Freezing one spin at a time: a lower bound for a 12-site piece of the triangular lattice in the Hubbard model

The sites, with one orbital each, lie on a triangular grid:

 1   2       3   4
   5   6   7   8   9
        10  11  12

The 21 nearest-neighbour bonds are 1–2, 3–4, 5–6–7–8–9, 10–11–12, 1–5, 2–5, 2–6, 3–7, 3–8, 4–8, 4–9, 6–10, 7–10, 7–11, 8–11, 8–12 and 9–12. The Hamiltonian is H = −t Σ hᵢⱼ + U Σ nᵢ↑nᵢ↓, where hᵢⱼ = Σσ (c†ᵢσ cⱼσ + h.c.) hops along a bond. Here t = −1 and U = 3, so energies are in units of |t|.

We bound E₀, the lowest energy of this finite lattice model with 10 electrons, from below using only 12×12 matrices.

Bounds are rounded outwards (lower ones down, upper ones up), unless marked “about”. Gaps and percentages come from the printed numbers.

The one-electron levels are −2.237, −1.850, −1.702, −1.257, −1 (twice), −0.501, 0.142, 1.026, 1.740, 2.723 and 3.916, so 10 free electrons leave an open shell, with two in the two orbitals at −1. Minimizing the one-body part and the interaction separately gives about −16.09. From above, the best determinant found, with Sᶻ = 1, gives −10.505 and a Lanczos vector of spin 1 over 627,264 determinants gives E₀ ≤ −11.481, a correlation energy of 0.976.

Every multiplet has a state with five electrons of each spin. Write H = H↑ + H↓, where H↑ has the up spins' one-body terms and half of the interaction. The down electrons don't move in H↑ (a Falicov–Kimball model), so its minimum is found by freezing them on five sites, raising those by 1.5, and filling the lowest five levels. H↓ has the same minimum. There are 792 patterns, in 582 symmetry classes, and all were bounded in interval arithmetic in 0.03 s. These are the lowest eight and the highest two. A bond is cut if just one of its ends holds a frozen electron.

frozen on | equivalent patterns | bonds cut | moving electrons there | energy ≥
{1, 2, 5, 9, 10} | 1 | 8 | 0.68 | −6.5373
{1, 4, 9, 10, 11} | 1 | 11 | 0.72 | −6.5370
{1, 3, 4, 9, 10} | 1 | 10 | 0.61 | −6.5285
{1, 2, 3, 4, 5} | 1 | 6 | 0.57 | −6.5184
{1, 2, 4, 5, 10} | 1 | 8 | 0.67 | −6.5153
{1, 2, 5, 9, 12} | 1 | 6 | 0.59 | −6.5150
{1, 4, 9, 10, 12} | 1 | 10 | 0.61 | −6.5139
{1, 4, 7, 9, 10} | 1 | 12 | 0.72 | −6.4981
{2, 3, 7, 8, 9} | 2 | 12 | 1.08 | −5.3776
{2, 3, 6, 7, 8} | 2 | 11 | 1.22 | −5.3331

With {1, 2, 5, 9, 10} frozen, the filled levels are −2.103, −1.675, −1.190, −1.088 and −0.481, and the next is 0.500. Before rounding, the filled levels add up to the table's first energy, so E₀ ≥ 2×(−6.5373) = −13.0746. That closes 65% of the distance from −16.09 to the upper bound and leaves 163% of the correlation energy.

Nothing yet makes the frozen and the moving electrons share one density, as the two spins do at Sᶻ = 0 in any multiplet. Adding Σ wᵢ(nᵢ↑ − nᵢ↓) to H↑ and subtracting it from H↓ leaves H unchanged, and keeps the halves mirror images. A moving electron now pays wᵢ and a frozen one −wᵢ. The table gives mean densities per spin and site for the pattern above, each rounded on its own, and tuned values of w, with w₁ = 0.

equivalent sites | frozen | moving | trial state | w
1 | 1 | 0.06 | 0.35 | 0
2, 5 | 1 | 0.09 | 0.40 | 0.12
3 | 0 | 0.54 | 0.44 | 0.11
4 | 0 | 0.64 | 0.38 | 0.07
6 | 0 | 0.66 | 0.39 | 0.13
7 | 0 | 0.69 | 0.44 | 0.24
8 | 0 | 0.65 | 0.55 | 0.28
9 | 1 | 0.22 | 0.40 | 0.1
10 | 1 | 0.22 | 0.40 | 0.05
11 | 0 | 0.57 | 0.42 | 0.14
12 | 0 | 0.56 | 0.43 | 0.09

lowest patterns now | bonds cut | filled levels' sum ≥ | Σw over the pattern | energy ≥
{3, 4, 8, 11, 12} | 7 | −5.5744 | 0.69 | −6.2644
{1, 4, 7, 9, 10} | 12 | −5.8029 | 0.46 | −6.2629
{3, 4, 6, 8, 12} | 11 | −5.5823 | 0.68 | −6.2623
{1, 4, 7, 9, 11} | 13 | −5.7105 | 0.55 | −6.2605
{1, 7, 9, 10, 11} | 11 | −5.7285 | 0.53 | −6.2585
{4, 6, 7, 9, 10} | 10 | −5.6684 | 0.59 | −6.2584

So E₀ ≥ 2×(−6.2644) = −12.5288, and the gap shrinks by 34%, to 107% of the correlation energy. For other U and electron numbers N the same steps give:

U | N | a lowest pattern at w = 0 | bonds cut | E₀ ≥ | with tuned w | E₀ ≤ (determinant)
−4 | 10 | {2, 5, 7, 8, 12} | 14 | −29.482 | −29.018 | −26.945
0.5 | 10 | {1, 4, 9, 10, 11} | 11 | −15.447 | −15.240 | −15.099
2 | 10 | {1, 4, 9, 10, 11} | 11 | −13.875 | −13.358 | −12.204
4 | 10 | {1, 2, 3, 4, 5} | 6 | −12.560 | −11.931 | −9.260
8 | 10 | {1, 2, 3, 4, 5} | 6 | −11.600 | −10.733 | −7.206
16 | 10 | {1, 2, 3, 4, 5} | 6 | −10.967 | −10.050 | −6.638
3 | 4 | {1, 2} | 3 | −8.088 | −7.769 | −7.266
3 | 6 | {1, 2, 12} | 6 | −11.034 | −10.297 | −9.322
3 | 8 | {1, 2, 4, 5} | 5 | −12.992 | −12.074 | −10.674
3 | 12 | {1, 3, 6, 9, 10, 12} | 14 | −12.113 | −11.332 | −9.368
3 | 14 | {1, 3, 6, 7, 9, 11, 12} | 14 | −9.000 | −8.569 | −6.852
3 | 16 | {2, 3, 4, 5, 7, 9, 11, 12} | 13 | −4.206 | −3.875 | −2.729